Is there a gap in a weighted Fredkin chain?

Each site of an infinite chain has the states |u⟩, |d⟩, and H = Σhᵢ, where hᵢ acts on 3 consecutive sites as P₁ + P₂ + P₃, with orthogonal projectors on
P₁: |udu⟩ − 4|uud⟩
P₂: |dud⟩ − 4|udd⟩
P₃: the span of |duu⟩, |ddu⟩
Bound Δ, the infimum of the positive spectrum over all finite defects and domain walls between zero-energy states.

All bounds are rounded outwards (lower ones down, upper ones up). The percentage width comes from the printed bounds, as does the percentage after “at least”, which is rounded down.

The moves conserve the count N(d). Up to period 3, the repeating patterns on which no term acts are u and d.

Upper bounds. H maps a finite defect in such patterns only to other shapes and positions of it, and any positive level among these is at least Δ (z is the Bloch phase per step, tried at ±1). A search of hundreds of defects for low levels gave these examples:
- …ddd uuu… cannot move. On it H = 2.
- …uuu d uuu… only hops, in steps of 1. On it 17H = 34 − 4z − 4z⁻¹. At z = 1 this is 26/17.
- …uuu ddd… reaches more than 1000 shapes. Keeping 3, 10, 40, 200, 1000 of them, always adding the narrowest neighbour (widths up to 3, 5, 7, 9, 11), and minimizing ⟨H²⟩/⟨H⟩, which ignores zero modes, gives Δ ≤ 1.48, 1.44, 1.44, 1.44, 1.44.

On 4 sites, h₁+h₂ splits the strings on which it acts into connected classes:
uuud uudu uduu (and 1 more with this spectrum): [[16,−4,0], [−4,17,−4], [0,−4,18]]/17, characteristic polynomial (x − 1)(289x² − 578x + 256), eigenvalues (17 − √33)/17, 1, (17 + √33)/17
uudd udud: [[32,−8], [−8,2]]/17, eigenvalues 0, 2
uddu duud dudu: [[33,0,−4], [0,33,−4], [−4,−4,2]]/17, eigenvalues 1/17, 33/17, 2
duuu (and 1 more with this spectrum): 1
dduu: 2

On 5 sites, h₁+h₂+h₃ has these classes:
uuuud uuudu uuduu uduuu (and 1 more with this spectrum): [[16,−4,0,0], [−4,17,−4,0], [0,−4,34,−4], [0,0,−4,18]]/17, characteristic polynomial (x − 1)(289x³ − 1156x² + 1396x − 512), eigenvalues 0.711, 1, 1.18, 2.11
uuudd uudud uuddu uduud ududu (and 1 more with this spectrum): [[32,−8,0,0,0], [−8,18,0,−4,0], [0,0,49,0,−8], [0,−4,0,34,−4], [0,0,−8,−4,3]]/17, eigenvalues 0.0681, 0.809, 1.98, 2.18, …
udduu duuud duudu duduu (and 1 more with this spectrum): [[50,0,0,−4], [0,33,−4,0], [0,−4,34,−4], [−4,0,−4,19]]/17, eigenvalues 1.03, 1.77, 2.23, 2.97
duuuu (and 1 more with this spectrum): 1
dduuu (and 1 more with this spectrum): 2

A short certificate, checked exactly, is M = −0.03{h₁,h₂} + 0.5{h₂,h₃} + 0.53{h₃,h₄} + {h₂,h₄} + 0.5{h₁,h₄} + 0.5{h₂,h₅} + {h₁,h₅} + ΣᵢΣ_P aᵢ(P) Pᵢ ≥ 0, where h = ΣP:
projector | a₁, a₂, a₃, a₄, a₅ | 1 − Σa
P₁ | 0.1, 0.2, 0.15, 0.15, 0.23 | 0.17
P₂ | 0.3, 0.2, 0.15, 0.15, 0.03 | 0.17
P₃ | 0.01, 0.2, 0.3, 0.25, 0.07 | 0.17
The anticommutators have total weight 1 at each distance up to 4, as in H², and farther terms commute and have products ≥ 0. So the translates of M add up to at most H² − 0.17H, and Δ ≥ 0.17.

Lower bounds. Let εₘ be the least nonzero level of m consecutive terms with open ends. Terms more than 2 apart commute, so their products are ≥ 0, and ‖h‖ ≤ 1. Squaring the block and adding its translates, as Knabe did, then gives Δ ≥ (mεₘ − 2²)/(m − 2), which no length below makes positive. More flexibly, a semidefinite program makes Σᵢⱼhᵢhⱼ/(m − |i − j|) − γΣhᵢ/m + Y⊗1 − 1⊗Y ≥ 0 on the block, where Y acts on the excited states of m − 1 terms, within each class of strings that they connect. Over all translates Y cancels and only distant products are missing, so H² ≥ γH and Δ ≥ γ.
m | largest matrix | εₘ ≥ | in the class of | unknowns in Y | γ | seconds
3 | 5 | 0.0681 | uuudd | 22 | fails (≈ −0.39) | 0.03
4 | 9 | 0.0772 | uuuddd | 74 | 0.194 | 0.09
5 | 14 | 0.1270 | uuuuddd | 230 | 0.259 | 0.1
6 | 28 | 0.1365 | uuuudddd | 762 | 0.313 | 0.4
7 | 48 | 0.1859 | uuuuudddd | 2576 | 0.379 | 6
8 | 90 | 0.1953 | uuuuuddddd | – | not run | 0.1
9 | 165 | 0.2447 | uuuuuuddddd | – | not run | 0.2

What mattered at m = 6. Each version of that inequality is limited by a worst block state (uncertified), whose products at distance 0, 1, … add up to about the best γ, in units of its energy. With Y = 0 it has 5, 14, 31, 31, 14, 5% of its energy on successive terms, whereas Y forces equal shares.
version | % of its energy in the leading parts of h | products by distance | γ
Y = 0 | P₃: 58, P₁: 21, P₂: 21 | 1.000, −0.369, −1.112, 0.385, 0.006, 0.003 | none
no products beyond distance 2 | P₃: 63.0, P₁: 18.5, P₂: 18.5 | 1.000, −0.506, −0.889 | none
full | P₃: 52, P₁: 24, P₂: 24 | 1.000, −0.430, −0.909, 0.550, 0.052, 0.050 | 0.313

So 0.379 ≤ Δ ≤ 1.44, a width of 74% of the upper bound. The level ε₉ ≤ 0.2448, with 7, 10, 15, 12, 12, 12, 15, 10, 7% of its energy on successive terms (averaged over its degenerate states), lies at least 35% below Δ: the ends put it inside the bulk gap.